Ising octahedron of six spins with a uniform cavity mode

With Pauli matrices X, Y, Z, and no cut-off on the quanta, whose energy is the unit,
H = h + a†a + gV(a + a†), g = 0.2,
h = 0.25(X₁ + X₂ + X₃ + X₄ + X₅ + X₆) + 0.5(Z₁Z₂ + Z₁Z₃ + Z₁Z₄ + Z₁Z₅ + Z₂Z₃ + Z₂Z₄ + Z₂Z₆ + Z₃Z₅ + Z₃Z₆ + Z₄Z₅ + Z₄Z₆ + Z₅Z₆),
V = Z₁ + Z₂ + Z₃ + Z₄ + Z₅ + Z₆.
Enclose the lowest energy E.

Bounds are rounded outwards (lower ones down, upper ones up). Gaps come from the printed numbers.

h has the lowest level −2.842. With |A|² = A†A, dropping |a + gV|² leaves h − 0.04V² ≥ −2.925, where
V² = 6 + 2(Z₁Z₂ + Z₁Z₃ + Z₁Z₄ + Z₁Z₅ + Z₁Z₆ + Z₂Z₃ + Z₂Z₄ + Z₂Z₅ + Z₂Z₆ + Z₃Z₄ + Z₃Z₅ + Z₃Z₆ + Z₄Z₅ + Z₄Z₆ + Z₅Z₆).
The bound ignores the commutators
C = [h, V] = −0.5i(Y₁ + Y₂ + Y₃ + Y₄ + Y₅ + Y₆),
D = [V, C] = −X₁ − X₂ − X₃ − X₄ − X₅ − X₆,
C†C = 1.5 + 0.5(Y₁Y₂ + Y₁Y₃ + Y₁Y₄ + Y₁Y₅ + Y₁Y₆ + Y₂Y₃ + Y₂Y₄ + Y₂Y₅ + Y₂Y₆ + Y₃Y₄ + Y₃Y₅ + Y₃Y₆ + Y₄Y₅ + Y₄Y₆ + Y₅Y₆).

Eigenstates have ⟨[H, Va]⟩ = ⟨(C − V)a − gV²⟩ = 0. Adding cg times this and its adjoint turns the square into |a + g(1 − c)V − gcC|², and leaves h − g²[(1 + c²)V² − c(1 − c)D + c²C†C]. Its lowest level, a lower bound on E for any c, is at least −2.909 at c = 0.15, −2.908 at 0.2, −2.907 at 0.25, −2.909 at 0.3 and −2.917 at 0.4 (near the best of eleven values tried, 30 ms in all). For c = 0.25 the operator is
h − 0.0425V² + 0.0075D − 0.0025C†C = −0.25875 + 0.2425(X₁ + X₂ + X₃ + X₄ + X₅ + X₆) − 0.00125(Y₁Y₂ + Y₁Y₃ + Y₁Y₄ + Y₁Y₅ + Y₁Y₆ + Y₂Y₃ + Y₂Y₄ + Y₂Y₅ + Y₂Y₆ + Y₃Y₄ + Y₃Y₅ + Y₃Y₆ + Y₄Y₅ + Y₄Y₆ + Y₅Y₆) + 0.415(Z₁Z₂ + Z₁Z₃ + Z₁Z₄ + Z₁Z₅ + Z₂Z₃ + Z₂Z₄ + Z₂Z₆ + Z₃Z₅ + Z₃Z₆ + Z₄Z₅ + Z₄Z₆ + Z₅Z₆) − 0.085(Z₁Z₆ + Z₂Z₅ + Z₃Z₄).

The adiabatic bound works with the coordinate q = (a + a†)/2 instead. The zero-point energy of an oscillator of frequency κ gives a†a ≥ (1 − κ²)q² − (1 − κ)/2, and what is left can be minimized at each q. The lowest level of h + 0.4qV is concave in q, so it lies above its chords, and its slope is at most 2.4 in size. At q = 0, ±0.2, …, ±1.4 it is at least −2.842, −2.857, −2.899, −2.966, −3.054, −3.16, −3.278, −3.407. With κ = 0.65 the worst piece is −2.842 − 0.075q + 0.5775q² − 0.175, at q ≈ 0.065, so E ≥ −3.020. A finer and wider grid gives −2.938 at κ = 0.82, and a coherent state at q = 0 gives E ≤ −2.841.

Ritz gives −2.8832 with 1 quantum, −2.88627 with 2 and −2.8864525 with 4. From below, E ≥ x if every 64×64 pivot Fₙ = h + n − x − (n + 1)g²VFₙ₊₁⁻¹V is positive, where a completed square shows Fₙ ≥ n/2 for large n. With that and Ritz at 17 quanta, E is in [−2.8864529, −2.8864528] (0.1 s). Relative to the shift from h's level (≈ 0.0445) the gaps are 87% (square), 46% (commutator) and 116% (adiabatic).

uncertified means | h | V² | D | C†C
lowest level at c = 0 | −2.84 | 2.19 | 3.91 | 2.37
at c = 0.25 | −2.84 | 2.19 | 3.88 | 2.36
Ritz state, with ⟨a†a⟩ ≈ 0.028 | −2.82 | 2.14 | 3.80 | 2.49

As g varies, with the lower bounds on the left:
g | square | commutator (c) | adiabatic (κ) | E | coherent state
0.05 | −2.847 | −2.846 (0.25) | −2.850 (0.985) | [−2.845, −2.844] | −2.841
0.1 | −2.862 | −2.858 (0.25) | −2.867 (0.95) | [−2.853, −2.852] | −2.841
0.15 | −2.888 | −2.878 (0.25) | −2.895 (0.9) | [−2.867, −2.866] | −2.841
0.2 | −2.925 | −2.907 (0.25) | −2.938 (0.82) | [−2.887, −2.886] | −2.841
0.3 | −3.043 | −3.003 (0.25) | −3.076 (0.6) | [−2.955, −2.954] | −2.841
0.4 | −3.236 | −3.170 (0.2) | −3.306 (0.4) | [−3.081, −3.080] | −2.917